Weighted clusters for the spin-1/2 Heisenberg model on a four-coordinated cubic net

Spins 1/2 sit on an infinite four-coordinated cubic net. Its 3D cell has twelve sites (A1 to A12), and A7(1,1,1) is A7 shifted by (1,1,1) cells. Each cell's 24 bonds are equivalent, with J = 1: A1–A2, A1–A3, A1–A4, A1–A7(1,1,1), A2–A5(0,1,0), A2–A6, A2–A8(0,1,1), A3–A5, A3–A9, A3–A12(0,0,1), A4–A5(1,1,0), A4–A9(0,1,0), A4–A12, A5–A7, A6–A7, A6–A10(−1,0,0), A6–A11, A7–A8, A8–A10, A8–A11(0,−1,0), A9–A10, A9–A11(1,0,1), A10–A12, A11–A12.
H = Σ J Sᵢ·Sⱼ counts each bond once, with ħ = 1. Bound the ground-state energy per site, e.

Bounds are rounded outwards (lower ones down, upper ones up), and a tiny safety margin can shift even round values. Unless stated otherwise, gaps and percentages come from the printed numbers.

Let c be the mean of ⟨S·S⟩ over the bonds. Then e = 2c. Adding angular momenta shows 4c ≥ −3/2 on a four-arm star (A1, A2, A3, A4, A7(1,1,1)). Multiplying by 0.5 gives e ≥ −0.7500.

Any state bounds e from above. These repeat a unit along the given cell vectors, perhaps with commuting or disjoint gates on top, so that interval arithmetic can evaluate them on the infinite lattice.
optimized unit | repeated by | e ≤
twelve unentangled spins | (1,0,0) (0,1,0) (0,0,1) | −0.5 + 10⁻⁶
twelve spins with 24 commuting gates exp(−iθSᶻSᶻ), one a bond, in local axes | (1,0,0) (0,1,0) (0,0,1) | −0.6394
one 16-site and one 8-site cluster | (1,1,2) (1,0,0) (0,1,0) | −0.5927
one 12-site cluster joined by three 4-site gates | (1,0,0) (0,1,0) (0,0,1) | −0.6393

For Anderson's cluster bound, spread one cell's total coupling, 24 for c, over the matching terms in a cluster, to make an operator W. Averaged over its symmetry copies, ⟨W⟩ = 12e in the ground state, so e ≥ λ/12 for its lowest eigenvalue λ. The weights can be tuned, and other terms added with weights that cancel over equivalent places, since neither changes that average. These are six of 45 clusters tried with tuned weights, each the best trade-off of bound and simplicity in its size range, except IV, picked as a weaker contrast:
I, A1 with its four neighbours: A1, A2, A3, A4, A7(1,1,1)
II, a hexagon with two of its twelve neighbours: A1, A2, A6, A7, A5, A3, A11, A10(−1,0,0)
III, A1 with its four neighbours and six further sites: A1, A4, A2, A3, A7(1,1,1), A6, A12, A12(0,0,1), A9(0,1,0), A9, A8(0,1,1)
IV, a hexagon with six of its twelve neighbours: A1, A2, A6, A11, A12, A4, A3, A7, A10, A5(0,1,0), A8(0,1,0), A9(0,1,0)
V, A1 with its four neighbours and eight further sites: A1, A4, A2, A3, A7(1,1,1), A6, A12, A12(0,0,1), A9(0,1,0), A9, A8(0,1,1), A8(1,1,1), A5(0,1,0)
VI, A1 with its four neighbours and nine further sites: A1, A4, A2, A3, A7(1,1,1), A6, A12, A12(0,0,1), A9(0,1,0), A9, A8(0,1,1), A8(1,1,1), A6(1,1,1), A5(0,1,0)

The table has certified lower bounds on e, with the number of free weights in brackets. The gap is from a row's best bound to the best trial state's energy, relative to that energy's magnitude, 0.6394.
cluster | sites | bonds | equal weights | tuned weights | added pair terms | added four-site terms | gap | seconds
I | 5 | 4 | −0.7501 | none free | none free | none free | 17% | <0.1
II | 8 | 8 | −0.8219 | −0.7492 (3) | −0.7393 (8) | −0.7392 (20) | 16% | 0.3
III | 11 | 10 | −0.8176 | −0.7382 (9) | −0.7160 (43) | not run | 12% | 2
IV | 12 | 12 | −0.8605 | −0.7797 (1) | −0.7663 (3) | −0.7654 (7) | 20% | 0.6
V | 13 | 12 | −0.7971 | −0.7237 (11) | −0.6975 (63)* | not run | 9.1% | 17
VI | 14 | 13 | −0.7792 | −0.7191 (12) | −0.6908 (76) | not run | 8.0% | 35
A * marks a search that stopped early. On VI, tuned weights close 43% of the gap from −0.7792 and added pair terms 20%. The 11 sites of III beat the 12 of IV by 0.0494.

Number the sites of VI from 1 to 14. Each row's terms share its weight evenly.
for | terms | equal weight | mean in a ground state of that W | tuned weight
c | 1–2 | 24/13 | −0.281 | 3.9
c | 1–3 | 24/13 | −0.269 | 4.8
c | 1–4 | 24/13 | −0.281 | 3.6
c | 1–5 | 24/13 | −0.281 | 3.6
c | 2–7 | 24/13 | −0.461 | 0.6
c | 2–9 | 24/13 | −0.461 | 0.6
c | 3–6 | 24/13 | −0.396 | 1.5
c | 3–11 | 24/13 | −0.396 | 1.5
c | 3–14 | 24/13 | −0.396 | 1.5
c | 4–8 | 24/13 | −0.461 | 0.6
c | 4–10 | 24/13 | −0.461 | 0.6
c | 5–12 | 24/13 | −0.461 | 0.6
c | 5–13 | 24/13 | −0.461 | 0.6
Equal weights let c be −0.461 on 5–12 but −0.269 on the equivalent 1–3. Tuning gives these two terms the weights 0.60 and 4.8, and both means become −0.359 in a mixture of the tuned W's lowest states. For total Sᶻ = 1, 2, 3, 4, 5, W's lowest levels are −8.6315, −8.6315, −8.6315, −7.6074, −6.3868, and no other sector goes below the least of them. With these rounded weights, interval Cholesky factorization proves W ≥ −8.6315, so e ≥ −0.7193. The table's −0.7191 comes from a separate certificate, with the weights tuned to seven decimals.

That optimum still tells apart operators that the lattice makes equivalent. Added terms equalize the sets (a), (b) and (c) in turn, each the best of up to four tried, using 30 of the 64 further free weights.
set | added terms | mean just before its turn | weight
(a) | S·S on 1–6 | 0.200 | 0.85
(a) | S·S on 1–7 | 0.184 | −0.81
(a) | S·S on 1–8 | 0.184 | −1.33
(a) | S·S on 1–9 | 0.184 | −1.69
(a) | S·S on 1–10 | 0.184 | −1.23
(a) | S·S on 1–11 | 0.200 | 0.67
(a) | S·S on 1–12 | 0.184 | −0.48
(a) | S·S on 1–13 | 0.184 | −0.78
(a) | S·S on 2–3 | 0.208 | −0.15
(a) | S·S on 2–5 | 0.221 | 1.29
(a) | S·S on 3–4 | 0.208 | −0.14
(a) | S·S on 4–5 | 0.221 | 1.43
(a) | S·S on 6–7 | 0.231 | −0.03
(a) | S·S on 6–14 | 0.250 | 0.83
(a) | S·S on 8–11 | 0.231 | 0.06
(a) | S·S on 9–13 | 0.235 | 0.27
(a) | S·S on 9–14 | 0.231 | 0.17
(a) | S·S on 10–12 | 0.235 | 0.18
(a) | S·S on 11–14 | 0.250 | 0.89
(b) | S·S on 1–14 | 0.212 | −0.41
(b) | S·S on 2–4 | 0.239 | 0.86
(b) | S·S on 3–5 | 0.218 | −2.04
(b) | S·S on 6–11 | 0.250 | 0.73
(b) | S·S on 7–9 | 0.237 | 0.25
(b) | S·S on 7–10 | 0.237 | 0.13
(b) | S·S on 8–10 | 0.242 | 0.27
(b) | S·S on 11–13 | 0.208 | −0.12
(b) | S·S on 12–13 | 0.243 | 0.33
(c) | S·S on 2–8 | −0.247 | −0.09
(c) | S·S on 3–12 | −0.206 | 0.47
(c) | S·S on 4–9 | −0.268 | −0.15
(c) | S·S on 4–14 | −0.279 | −0.11
(c) | S·S on 5–6 | −0.268 | −0.12
The 13 earlier weights are now 2.98, 5.63, 2.97, 3.33, 0.13, 0.04, 2.85, 2.74, 2.56, 0, −0.01, 0.37, 0.41. With this rounding, W ≥ −8.3802, so e ≥ −0.6984, a gain of 0.0209. With unrounded weights, the three steps bring 76%, 18% and 6% of the gain. The table's −0.6908 comes from a separate certificate, with all 76 free weights tuned to seven decimals.

The best lower bound is the table's entry for VI with added pair terms, whose certificate isn't printed. So −0.6908 ≤ e ≤ −0.6394, which is 0.1394 to 0.1908 below the unentangled state's −0.5. Quantum Monte Carlo on 768 sites at temperature 1/40 gives an uncertified −0.6555 ± 0.0001, 69% of the way from the lower bound to the upper.